Three proposed lower bounds for masses 5, 1 and ∞ and charges −1, −3/2 and 3/2

In the 3D continuum (ħ = 1), three particles with masses 5, 1 and ∞ and charges −1, −3/2 and 3/2 have
H = p₁²/10 + p₂²/2 + 3/(2r₁₂) − 3/(2r₁₃) − 9/(4r₂₃).
E is the bottom of the spectrum, with particle 3 fixed.
Test these claims.
(a) The exact ground state has ⟨1/r₁₂⟩ ≥ 1/(⟨r₁₃⟩ + ⟨r₂₃⟩), and 1s orbitals have ⟨r⟩ = 0.2 and 2/3, so E ≥ −261/32 + (3/2)/(0.2 + 2/3).
(b) 1/r₁₂ ≥ 1/(r₁₃ + r₂₃) ≥ (1/r₁₃ + 1/r₂₃)/4 lowers both attractions by 3/8, so E ≥ −5·(9/8)²/2 − (15/8)²/2.
(c) In the bare ground state ⟨r₁₂⟩ ≤ 0.7038, so Cauchy–Schwarz bounds 3/(2r₁₂) by (3/2)/0.7038 times its projector, and E ≥ −261/32 + (3/2)/0.7038.

Final and intermediate bounds are rounded outwards (lower ones down, upper ones up) unless marked otherwise, with their coefficients rounded in the safe direction. The gap comes from the printed bounds.

1. A trial state. Any state's mean energy bounds E from above. Put r₁₂ = x + y, r₁₃ = x + z, r₂₃ = y + z, with volume r₁₂r₁₃r₂₃ dx dy dz. For the weight exp(−αx − βy − γz), let Π = αβγ. In units of 1/Π³, the overlap (the integral of 1) is 2(α + β + γ)(αβ + αγ + βγ) − 4Π, and the integral of 1/r₁₂ is 2α²β² + (α + β + γ)Π. By parts, ψ = e^(−F) has ⟨p²⟩ = ⟨∇²F⟩/2. Take ψ = exp(−9r₁₃/2 − r₂₃/2).
ψ² has (α, β, γ) = (9, 1, 10), Π = 90 and overlap 2·20·109 − 4·90 = 4000. 1/r₁₂ gives 2·9² + 1800 = 1962, 1/r₁₃ gives 2·90² + 1800 = 18000 and 1/r₂₃ gives 2·10² + 1800 = 2000.
Then p₁² gives (9/2)·18000 = 81000 and p₂² gives (1/2)·2000 = 1000. The kinetic energy is 0.1·81000 + (1/2)·1000 = 8600 and the net attraction is −(3/2)·1962 + (3/2)·18000 + (9/4)·2000 = 28557.
Multiplying the exponents by λ gives ⟨H⟩ ≤ 2.15λ² − 7.1392λ. At λ ≈ 1.660, E ≤ −7.1392²/(4·2.15) ≤ −5.926.

2. A bound that holds. Without 3/(2r₁₂) the ground state is exp(−15r₁₃/2 − 9r₂₃/4), at −45/8 − 81/32 = −261/32, and the next level is 243/128 higher. The bare ground state has ⟨r₁₂⟩ = 3/15 + 3/(9/2) − (3·(15/2)² + 7·(15/2)·(9/4) + 3·(9/4)²)/(2·(39/4)³) ≤ 0.7038, so by Cauchy–Schwarz 3/(2r₁₂) is at least (3/2)/0.7038 times its projector. That lifts this one state and leaves the next level where it is.
E ≥ −261/32 + min((3/2)/0.7038, 243/128) = −801/128 ≥ −6.258.

3. The claims.
(a) comes to −6.425 (rounded up). That's true, as E ≥ −6.258, but the argument fails. Those radii belong to the bare orbitals, and nothing here bounds the exact state's.
(b) comes to −4.922 (rounded down), and is false: the trial state lies at least 1.004 below it. The second inequality is reversed: at the radii 2/15 and 8/9 its sides are 0.978 and 2.16.
(c) comes to about −6.025, which the bounds here don't decide. The argument fails. States orthogonal to the bare one get no repulsion from the projector, and start 243/128 higher, which is less than (3/2)/0.7038 ≈ 2.131.

Result: −6.258 ≤ E ≤ −5.926. The gap is 5.6% of the trial state's total binding, 5.926.